Spectral gap of a quantum graph with 13 vertices and 19 wires

The wires are AB, AC, AG, BJ, BK, CF, DE, DJ, EH, EJ, FG, IL of length 1; CD, DG, FH, GJ, HI, IK, KM of length 3. The Hamiltonian is −d²/dx², with ψ continuous and outgoing slopes that add up to zero at each vertex, so λ₁ = 0. Bound the gap λ₂. Which wire's length matters most?

Bounds are rounded outwards (lower ones down, upper ones up). Percentages and ratios come from the printed bounds.

Cutting IL or KM disconnects the graph, so rearrangement compares it only with an interval of the same length 33 (Nicaise): λ₂ ≥ π²/1089 ≥ 0.00906.

From above, take ψ linear on each wire, with A = −3, B = 0, C = −4, D = −4, E = −3, F = −4, G = −4, H = −1, I = 8, J = −3, K = 6, L = 8, M = 12.

wire | ℓ | ∫ψ′² | ∫ψ | ∫ψ²
AB | 1 | 9 | −3/2 | 3
AC | 1 | 1 | −7/2 | 37/3
AG | 1 | 1 | −7/2 | 37/3
BJ | 1 | 9 | −3/2 | 3
BK | 1 | 36 | 3 | 12
CD | 3 | 0 | −12 | 48
CF | 1 | 0 | −4 | 16
DE | 1 | 1 | −7/2 | 37/3
DG | 3 | 0 | −12 | 48
DJ | 1 | 1 | −7/2 | 37/3
EH | 1 | 4 | −2 | 13/3
EJ | 1 | 0 | −3 | 9
FG | 1 | 0 | −4 | 16
FH | 3 | 3 | −15/2 | 21
GJ | 3 | 1/3 | −21/2 | 37
HI | 3 | 27 | 21/2 | 57
IK | 3 | 4/3 | 21 | 148
IL | 1 | 0 | 8 | 64
KM | 3 | 12 | 27 | 252
all | 33 | 317/3 | −5/2 | 2363/3

With its mean removed, λ₂ ≤ (317/3)/(2363/3 − (−5/2)²/33) = 13948/103947 ≤ 0.1342.

On all such functions, ∫ψ′² − 0.132∫ψ² has the diagonal (2.868, 2.868, 2.113, 2.315, 2.868, 2.113, 2.315, 1.359, 1.359, 3.069, 1.359, 0.956, 0.2013) and the off-diagonals −1.022 for ℓ = 1 and −0.3993 for ℓ = 3. Of its pivots 2.87, 2.50, 1.70, 2.22, 2.40, 1.47, 0.441, 0.209, 0.595, −51.3, 1.08, 0.108, 0.0051, one is negative, so these functions' gap exceeds 0.132. The rest of a general ψ vanishes at the vertices, adds its energy without a cross term, and costs at least π²/9. By Cauchy–Schwarz, 1/λ₂ ≤ 1/0.132 + 9/π², so λ₂ ≥ 0.1178. Dividing the wires into equal elements, the same two arguments give:

length | nodes | lower | upper | width/upper | time
1 | 27 | 0.1228 | 0.1245 | 1.4% | 3 ms
1/2 | 60 | 0.12309 | 0.12348 | 0.32% | 6 ms
1/4 | 126 | 0.123144 | 0.123241 | 0.079% | 20 ms
1/8 | 258 | 0.123157 | 0.123182 | 0.020% | 60 ms

On a wire of length ℓ, a solution of energy k² is fixed by its end values, which allows an exact count. The number of levels below k² is Σ⌊kℓ/π⌋ plus the number of negative Gaussian pivots of the vertex matrix with diagonal Σ cot kℓ and off-diagonals −1/sin kℓ.

Here every kℓ is below π, so only the pivots count.

k | pivots, A to M | count
0.35094 | 8.19, 7.16, 4.85, 6.33, 6.86, 4.20, 1.30, 0.643, 1.81, −122, 3.09, 0.319, 4.5×10⁻⁵ | 1
0.35095 | 8.19, 7.16, 4.85, 6.33, 6.86, 4.20, 1.30, 0.643, 1.81, −122, 3.09, 0.319, −7.7×10⁻⁵ | 2

The count alone gives 0.1231588 ≤ λ₂ ≤ 0.1231660, and its lower bound is 14 times the first one.

Shortening a wire cannot lower λ₂. Here each in turn loses a length of 1/2.

wire | trial ψ at its vertices | new λ₂ ≥ | new λ₂ ≤ | change of midpoint
HI | −1, 8 | 0.12904 | 0.12905 | +4.8%
BK | 0, 6 | 0.14674 | 0.14675 | +19%
KM | 6, 12 | 0.13139 | 0.13140 | +6.7%
AB | −3, 0 | 0.12968 | 0.12969 | +5.3%
BJ | 0, −3 | 0.12829 | 0.12830 | +4.2%
FH | −4, −1 | 0.12453 | 0.12454 | +1.1%
EH | −3, −1 | 0.12494 | 0.12495 | +1.4%
IK | 8, 6 | 0.12743 | 0.12744 | +3.5%
AC | −3, −4 | 0.12502 | 0.12503 | +1.5%
AG | −3, −4 | 0.12527 | 0.12528 | +1.7%
DE | −4, −3 | 0.12477 | 0.12478 | +1.3%
DJ | −4, −3 | 0.12478 | 0.12479 | +1.3%
GJ | −4, −3 | 0.12439 | 0.12440 | +1.0%
CD | −4, −4 | 0.12454 | 0.12455 | +1.1%
CF | −4, −4 | 0.12437 | 0.12438 | +0.98%
DG | −4, −4 | 0.12459 | 0.12460 | +1.2%
EJ | −3, −3 | 0.12362 | 0.12363 | +0.38%
FG | −4, −4 | 0.12441 | 0.12442 | +1.0%
IL | 8, 8 | 0.12703 | 0.12705 | +3.1%

Among these, the largest rise is 19%, for BK.